A sum of squares for two coupled anharmonic coordinates

(a) A particle in two dimensions has H = −∇² + V with V = x⁴ − 2x³y + 4y⁴ (ħ²/2m = 1). E₀ is its lowest energy. Enclose E₀ between a sum of squares and a Gaussian.
(b) As in (a), with V = x⁴ − 2x³y + 9y⁴.

Bounds are rounded outwards (lower ones down, upper ones up). Gaps and percentages come from the rounded numbers as printed.

(a) For any real vector field W, H = ΣAᵢ†Aᵢ + U with Aᵢ = ∂ᵢ + Wᵢ and U = V + div W − |W|². So E₀ ≥ min U.

W = (x/2, y/2) has div W = 1 and |W|² = x²/4 + y²/4, so
  U = x⁴ − 2x³y + 4y⁴ − x²/4 − y²/4 + 1
    = (x² − xy − y² − 1/8)² + 3(−xy/3 + y² − 1/12)² + (2/3)(xy − 5/16)² + 115/128
and E₀ ≥ 115/128 > 0.89.

W = (x/2, y) has div W = 3/2 and |W|² = x²/4 + y², so
  U = x⁴ − 2x³y + 4y⁴ − x²/4 − y² + 3/2
    = (x² − xy − y² − 1/8)² + 3(−xy/3 + y² − 5/24)² + (2/3)(xy − 1/2)² + 19/16
and E₀ ≥ 19/16 > 1.18.

W = (3x/4 − y/4, 3y/2 − x/4) has div W = 9/4 and |W|² = 5x²/8 − 9xy/8 + 37y²/16, so
  U = x⁴ − 2x³y + 4y⁴ − 5x²/8 + 9xy/8 − 37y²/16 + 9/4
    = (x² − xy − 3y²/4 − 5/16)² + (55/16)(−12xy/55 + y² − 89/220)² + (37/110)(xy − 47/296)² + 7489/4736
and E₀ ≥ 7489/4736 > 1.58.

Upper bound. Let ψ² be Gaussian with covariance C = [[α, κ], [κ, β]] and mean 0, so that its kinetic energy is tr C⁻¹/4. Here ⟨V⟩ = 3α² − 6ακ + 12β². With α = 2/5, β = 1/5 and κ = 1/25, E₀ ≤ (125/196 + 125/98) + (12/25 − 12/125 + 12/25) = 68043/24500 < 2.78.

So 1.58 ≤ E₀ ≤ 2.78, a gap of 45% of the zero-point energy. Numerically (uncertified) E₀ ≈ 2.680. On the same scale the lower bounds 0.89, 1.18 and 1.58 miss it by 67%, 56% and 41%, and the upper by 3.7%.

(b) W = (x, y) has div W = 2 and |W|² = x² + y², so
  U = x⁴ − 2x³y + 9y⁴ − x² − y² + 2
    = (x² − xy − y² − 1/2)² + 8(−xy/8 + y² − 1/8)² + (7/8)(xy − 5/7)² + 33/28
and E₀ ≥ 33/28 > 1.17.

W = (x/2, 2y) has div W = 5/2 and |W|² = x²/4 + 4y², so
  U = x⁴ − 2x³y + 9y⁴ − x²/4 − 4y² + 5/2
    = (x² − xy − y² − 1/8)² + 8(−xy/8 + y² − 17/64)² + (7/8)(xy − 25/56)² + 391/224
and E₀ ≥ 391/224 > 1.74.

W = (x − y/4, 2y − x/4) has div W = 3 and |W|² = 17x²/16 − 3xy/2 + 65y²/16, so
  U = x⁴ − 2x³y + 9y⁴ − 17x²/16 + 3xy/2 − 65y²/16 + 3
    = (x² − xy − 2y²/3 − 17/32)² + (77/9)(−6xy/77 + y² − 711/2464)² + (65/231)(xy + 3/32)² + y²/6 + 2051/1024
and E₀ ≥ 2051/1024 > 2.00.

Upper bound. Here ⟨V⟩ = 3α² − 6ακ + 27β². With α = 1/3, β = 1/6 and κ = 0, E₀ ≤ (3/4 + 3/2) + (1/3 + 3/4) = 10/3 < 3.34.

So 2.00 ≤ E₀ ≤ 3.34, a gap of 42% of the zero-point energy. Numerically (uncertified) E₀ ≈ 3.227. On the same scale the lower bounds 1.17, 1.74 and 2.00 miss it by 64%, 46% and 38%, and the upper by 3.5%.